An entropy bound for a polygonal well

(a) A particle in the plane has H = −∇² + N² (ħ²/2m = 1), where N = max[−x − 2y, 2x − y, 2x + 3y, 3y]. Enclose its lowest energy E₀.
(b) As in (a), with N = max[−x − 2y, 4x − y, 2x + 3y, 3y].
(c) As in (a), with N = max[−x − 2y, 6x − y, 2x + 3y, 3y].

Bounds are rounded outwards (lower ones down, upper ones up). Percentage gaps come from the rounded numbers as printed.

(a) Cut the polygon N ≤ 1 into triangles from the origin. The polygon's sides are
  −x − 2y = 1 from (−5/3, 1/3) to (1/5, −3/5): area 7/15, |∇N|² = 5
  2x − y = 1 from (1/5, −3/5) to (1/2, 0): area 3/20, |∇N|² = 5
  2x + 3y = 1 from (1/2, 0) to (0, 1/3): area 1/12, |∇N|² = 13
  3y = 1 from (0, 1/3) to (−5/3, 1/3): area 5/18, |∇N|² = 9
So its area is A = 7/15 + 3/20 + 1/12 + 5/18 = 44/45, and |∇N|² has the mean μ = (7/3 + 3/4 + 13/12 + 5/2)/(44/45) = 75/11.

The logarithmic Sobolev inequality and Gibbs's principle give βE₀ ≥ 2 + ln(πβ/Z) for every β > 0, where Z = ∫exp(−βN²) = A/β. The best β makes the right side 2. The logarithmic Sobolev bound is E₀ ≥ 2√(π/A) = 2√(45π/44) = 3√55·√π/11 > 3.58.

The state exp(−aN²/2) has the energy μa + 1/a. The best width of the trial state gives E₀ ≤ 2√μ = 2√(75/11) = 10√33/11 < 5.23.

So 3.58 ≤ E₀ ≤ 5.23, a gap of 32% of the upper bound. A grid gives about 4.10 (uncertified).

(b) The polygon's sides are
  −x − 2y = 1 from (−5/3, 1/3) to (1/9, −5/9): area 4/9, |∇N|² = 5
  4x − y = 1 from (1/9, −5/9) to (2/7, 1/7): area 11/126, |∇N|² = 17
  2x + 3y = 1 from (2/7, 1/7) to (0, 1/3): area 1/21, |∇N|² = 13
  3y = 1 from (0, 1/3) to (−5/3, 1/3): area 5/18, |∇N|² = 9
So its area is A = 4/9 + 11/126 + 1/21 + 5/18 = 6/7, and |∇N|² has the mean μ = (20/9 + 187/126 + 13/21 + 5/2)/(6/7) = 215/27.

The logarithmic Sobolev bound is E₀ ≥ 2√(π/A) = 2√(7π/6) = √42·√π/3 > 3.82.

The best width of the trial state gives E₀ ≤ 2√μ = 2√(215/27) = 2√645/9 < 5.65.

So 3.82 ≤ E₀ ≤ 5.65, a gap of 32% of the upper bound. A grid gives about 4.38 (uncertified).

(c) The polygon's sides are
  −x − 2y = 1 from (−5/3, 1/3) to (1/13, −7/13): area 17/39, |∇N|² = 5
  6x − y = 1 from (1/13, −7/13) to (1/5, 1/5): area 4/65, |∇N|² = 37
  2x + 3y = 1 from (1/5, 1/5) to (0, 1/3): area 1/30, |∇N|² = 13
  3y = 1 from (0, 1/3) to (−5/3, 1/3): area 5/18, |∇N|² = 9
So its area is A = 17/39 + 4/65 + 1/30 + 5/18 = 473/585, and |∇N|² has the mean μ = (85/39 + 148/65 + 13/30 + 5/2)/(473/585) = 393/43.

The logarithmic Sobolev bound is E₀ ≥ 2√(π/A) = 2√(585π/473) = 6√30745·√π/473 > 3.94.

The best width of the trial state gives E₀ ≤ 2√μ = 2√(393/43) = 2√16899/43 < 6.05.

So 3.94 ≤ E₀ ≤ 6.05, a gap of 35% of the upper bound. A grid gives about 4.55 (uncertified).